¹¹⁸Sn in the d5/2–g7/2–s1/2–d3/2–h11/2 shell model with a surface delta force

¹¹⁸Sn is modelled as 18 neutrons outside an inert ¹⁰⁰Sn core, in the finite basis of the orbits 1d5/2, 0g7/2, 2s1/2, 1d3/2 and 0h11/2 at ε = 0, 0.2, 2.4, 2.6 and 3 MeV. They interact only through the surface delta force −4πA δ(Ω₁₂), with all radial integrals set to 1 and A = 0.25 MeV. Bound the ground-state energy E, the lowest of 2.5×10⁷ levels.

Bounds are rounded outwards (lower ones down, upper ones up). Gaps come from the printed numbers, and each set of other percentages is rounded to sum to 100%, counting any unlisted rest.

Some diagonal elements of the interaction V, in MeV:
s1/2–s1/2, J = 0: −0.25
s1/2–d3/2, J = 1, 2: 0, −0.20
s1/2–h11/2, J = 5, 6: −0.27, 0
d3/2–d3/2, J = 0, 2: −0.50, −0.10
d3/2–h11/2, J = 4…7: 0, −0.10, 0, −0.32
h11/2–h11/2, J = 0, 2, 4, 6, 8, 10: −1.50, −0.37, −0.20, −0.12, −0.08, −0.05
Between J = 0 pairs in d5/2, g7/2, s1/2, d3/2, h11/2, V ≈ [−0.75, −0.87, −0.43, −0.61, −1.06; −0.87, −1.00, −0.50, −0.71, −1.22; −0.43, −0.50, −0.25, −0.35, −0.61; −0.61, −0.71, −0.35, −0.50, −0.87; −1.06, −1.22, −0.61, −0.87, −1.50].

Average over all determinants of (d5/2)⁶ (g7/2)⁸ (s1/2)² (d3/2)². Pair counts times means of the unrounded V are 15·(−0.1500) for d5/2–d5/2, 48·(−0.1250) for d5/2–g7/2, 12·(−0.1250) for d5/2–s1/2, 12·(−0.1250) for d5/2–d3/2, 28·(−0.1429) for g7/2–g7/2, 16·(−0.1250) for g7/2–s1/2, 16·(−0.1250) for g7/2–d3/2, 1·(−0.2500) for s1/2–s1/2, 4·(−0.1250) for s1/2–d3/2 and 1·(−0.1667) for d3/2–d3/2. With Σε = 11.6, this centroid gives E ≤ −8.56.

H is the sum over 153 pairs of V + (ε₁ + ε₂)/17, whose lowest eigenvalues are at least −3.813 (J = 0⁺), −1.862 (J = 2⁺), −1.041 (J = 4⁺), −0.523 (J = 3⁻), −0.474 (J = 5⁻) and −0.467 (J = 6⁺). So E ≥ 153·(−3.813) ≥ −583.39. By Yang's bound one pair state holds at most 18·16/(2·32) = 9/2 pairs, so filling the multiplets gives E ≥ (9/2)·(−3.813) + (45/2)·(−1.862) + (81/2)·(−1.041) + (63/2)·(−0.523) + (99/2)·(−0.474) + (9/2)·(−0.467) ≥ −143.26.

Minimizing ⟨H⟩ over two-body density matrices that obey necessary conditions gives a lower bound. Coupled to good angular momentum, the matrix has 160 entries. D, Q and G require ⟨O†O⟩ ≥ 0 for O = aa, a†a† and a†a, and T1 and T2 require ⟨O†O + OO†⟩ ≥ 0 for a†a†a† and a†a†a, in blocks labelled by the rank and parity of O. Where a row's optimum clearly violates a block not yet imposed, one is named.
conditions | blocks, largest size | E ≥ | gap | violated eigenvalue | time
D | 17, 9 | −583.30 | 11258% | G(1⁺): −9.9 | 60 ms
DQ | 34, 9 | −343.30 | 6515% | G(1⁺): −5.8 | 0.1 s
DG | 37, 14 | −15.17 | 31% | Q(0⁺): −0.50 | 0.1 s
DQG | 54, 14 | −14.31 | 14% | T2(5/2⁺): −0.079 | 0.1 s
+T1 | 81, 37 | −14.26 | 13% | T2(5/2⁺): −0.041 | 0.9 s
+T2 | 112, 118 | −13.80 | 3.6% | – | 14 s
From above, Hartree–Fock (0.2 s) gives −8.80 and seniority 0 (105 states, 0.2 s) gives −13.62. So −13.80 ≤ E ≤ −13.62 MeV, with the lower bound from the +T2 row, whose own certificate isn't printed. Gaps to that upper bound are shares of 5.06 MeV, the trial state's gain below the centroid, and include that state's own error.

In the trial state, the DQG certificate's squares make up its gap of 0.69 MeV (G 49%, Q 49%, D 2%). Of its 20 G blocks, these matter most. Listed, from unrounded values, are the lowest eigenvalue at the DQ optimum, the MeV lost if the block is dropped, its squares' value in the trial state, and the main transitions in its leading square.
block | eigenvalue | loss | value | transitions
(1⁺) | −5.79 | 4.6 | 0.004 | 34% h11/2→h11/2, 27% d5/2→d5/2, 15% g7/2→d5/2
(3⁺) | −5.79 | 2.3 | 0.01 | 18% s1/2→g7/2, 16% h11/2→h11/2, 12% g7/2→d5/2
(2⁻) | −5.20 | 0.32 | 0.05 | 89% h11/2→g7/2, 11% g7/2→h11/2
(3⁻) | −5.20 | 0.30 | 0.09 | 66% h11/2→d5/2, 24% h11/2→g7/2, 7% d5/2→h11/2
(6⁻) | −5.70 | 0.24 | 0.02 | 41% h11/2→d5/2, 21% h11/2→s1/2, 11% s1/2→h11/2
(4⁻) | −5.70 | 0.23 | 0.03 | 34% h11/2→d3/2, 22% h11/2→g7/2, 21% d3/2→h11/2
(5⁻) | −5.70 | 0.18 | 0.02 | 38% h11/2→g7/2, 16% h11/2→s1/2, 14% h11/2→d3/2
(5⁺) | −5.79 | 0.16 | 0.001 | 51% h11/2→h11/2, 16% d3/2→g7/2, 13% d5/2→d5/2

The orbits' occupations (uncertified), and the number of pairs in the fullest J = 0 state, with I the total spin:
optimum | d5/2 | g7/2 | s1/2 | d3/2 | h11/2 | pairs | ⟨I²⟩
DQ | 3.70 | 4.88 | 1.08 | 2.13 | 6.21 | 91.12 | −3407.7
DQG | 5.49 | 7.24 | 1.07 | 1.71 | 2.49 | 2.77 | 0.1
+T1 | 5.49 | 7.24 | 1.01 | 1.59 | 2.67 | 2.86 | 0.02
+T2 | 5.50 | 7.25 | 0.91 | 1.52 | 2.81 | 2.88 | 1.0
Hartree–Fock | 5.99 | 7.98 | 1.69 | 2.24 | 0.09 | 1.00 | 8.6
seniority 0 | 5.48 | 7.20 | 0.87 | 1.45 | 3.01 | 3.00 | 0

With ⟨H⟩ ≤ −13.61 (just above the upper bound) added, the last rung proves that the lowest state has, on average, 5.09 to 5.81 nucleons in d5/2, 6.73 to 7.65 in g7/2, 0.41 to 1.43 in s1/2, 0.87 to 2.19 in d3/2 and 1.95 to 3.67 in h11/2. So s1/2 holds at least 0.57 fewer than the 2 of simple filling.